The best order of 8 unequal ions in a linear harmonic trap

8 classical particles move on the x axis: 4 of kind A (charge q = 1, trap energy 0.5x²), 3 of kind B (charge q = 2, trap energy x² − 0.2x) and 1 of kind C (charge q = 4, trap energy 2x² − 2x). A pair at distance r adds qq′/r. Find the order in the ground state, and enclose its energy E₀.

Bounds, including the cost of other orders, are rounded outwards (lower ones down, upper ones up), and the closest rival's energy down and its slack up. Percentages come from the printed bounds.

In a fixed order each pair energy is convex in x′ − x, so it lies above its tangent at trial positions, a constant force qq′/r². The particles then decouple. With G the net force on one from the others and the linear term, minimizing kx²/2 − Gx, where k = q, gives E ≥ E_trial − Σ (kx − G)²/(2k) for that whole order. Take AAAABBBC at −3.27, −2.53, −1.9, −1.32, −0.61, 0.27, 1.18, 2.48. For each later particle, a row gives the distance, the pair energy and the force on that particle.
A₁ | 0.74, 1.3514, 1.826 | 1.37, 0.7299, 0.533 | 1.95, 0.5128, 0.263 | 2.66, 0.7519, 0.283 | 3.54, 0.565, 0.16 | 4.45, 0.4494, 0.101 | 5.75, 0.6957, 0.121
A₂ | 0.63, 1.5873, 2.52 | 1.21, 0.8264, 0.683 | 1.92, 1.0417, 0.543 | 2.8, 0.7143, 0.255 | 3.71, 0.5391, 0.145 | 5.01, 0.7984, 0.159
A₃ | 0.58, 1.7241, 2.973 | 1.29, 1.5504, 1.202 | 2.17, 0.9217, 0.425 | 3.08, 0.6494, 0.211 | 4.38, 0.9132, 0.209
A₄ | 0.71, 2.8169, 3.967 | 1.59, 1.2579, 0.791 | 2.5, 0.8, 0.32 | 3.8, 1.0526, 0.277
B₅ | 0.88, 4.5455, 5.165 | 1.79, 2.2346, 1.248 | 3.09, 2.589, 0.838
B₆ | 0.91, 4.3956, 4.83 | 2.21, 3.6199, 1.638
B₇ | 1.3, 6.1538, 4.734
particle | G | kx | slack
A₁ | −3.287 | −3.27 | 0.00014
A₂ | −2.479 | −2.53 | 0.0013
A₃ | −1.967 | −1.9 | 0.0022
A₄ | −1.436 | −1.32 | 0.0067
B₅ | −1.056 | −1.22 | 0.0067
B₆ | 0.528 | 0.54 | 3.6×10⁻⁵
B₇ | 2.321 | 2.36 | 0.00038
C₈ | 9.976 | 9.92 | 0.00039
The rows' pair energies sum to 5.0561 + 5.5072 + 5.7588 + 5.9274 + 9.3691 + 8.0155 + 6.1538, and the trap adds 20.2333. The minimum for AAAABBBC is therefore in [66.003, 66.022].

trial for AAAABBBC | lower | upper | gap/E₀
equal spacing 0.8 from −3.5, matched to the equilibrium | 34 | 70 | 55%
equilibrium rounded to 0.1 | 65.56 | 66.05 | 0.74%
equilibrium rounded to 0.01 | 66.003 | 66.022 | 0.029%
equilibrium rounded to 0.001 | 66.020173 | 66.020246 | 0.00011%

The closest rival, AAABABBC, taken at −3.26, −2.51, −1.87, −1.12, −0.42, 0.28, 1.19, 2.49, has the unbalanced forces 0.022, 0.019, −0.059, −0.019, 0.005, 0.143, −0.102, −0.011, so it can't go below its energy less its slack, 66.149 − 0.010 = 66.139. Certifying all 280 orders at their equilibria, in interval arithmetic, took 0.5 s. The table has the lowest 14 and the highest two.
rank | order | spacings | E, at least
1 | AAAABBBC | 0.74, 0.63, 0.58, 0.72, 0.88, 0.91, 1.30 | 66.020241
2 | AAABABBC | 0.75, 0.64, 0.75, 0.70, 0.70, 0.90, 1.30 | 66.148
3 | AAABBBAC | 0.75, 0.64, 0.76, 0.89, 0.88, 0.75, 1.08 | 66.179
4 | AAABBBCA | 0.75, 0.64, 0.76, 0.90, 0.90, 1.24, 1.26 | 66.216
5 | AAABBABC | 0.75, 0.64, 0.76, 0.88, 0.70, 0.72, 1.29 | 66.222
6 | AABABBAC | 0.76, 0.83, 0.73, 0.71, 0.87, 0.75, 1.08 | 66.379
7 | AABAABBC | 0.76, 0.82, 0.71, 0.54, 0.69, 0.90, 1.30 | 66.388
8 | AABABBCA | 0.77, 0.83, 0.73, 0.72, 0.90, 1.24, 1.26 | 66.411
9 | AABABABC | 0.76, 0.82, 0.72, 0.70, 0.69, 0.72, 1.29 | 66.426
10 | AABBABAC | 0.77, 0.83, 0.91, 0.69, 0.70, 0.74, 1.08 | 66.507
11 | AABBBACA | 0.77, 0.84, 0.92, 0.88, 0.73, 1.03, 1.25 | 66.522
12 | AABBABCA | 0.77, 0.84, 0.91, 0.70, 0.72, 1.23, 1.25 | 66.527
13 | AABBBAAC | 0.77, 0.83, 0.91, 0.87, 0.70, 0.57, 1.06 | 66.578
14 | AABBAABC | 0.76, 0.83, 0.90, 0.68, 0.54, 0.71, 1.29 | 66.591
279 | CBAAAABB | 1.13, 0.65, 0.50, 0.49, 0.51, 0.70, 1.03 | 75.39
280 | CBBAAAAB | 1.15, 0.84, 0.65, 0.51, 0.52, 0.56, 0.82 | 75.43
The first equilibrium's energy is at most 66.020242. So 66.020241 ≤ E₀ ≤ 66.020242, and the ground state is AAAABBBC. Any other order costs at least 0.12 more, about 0.18% of E₀.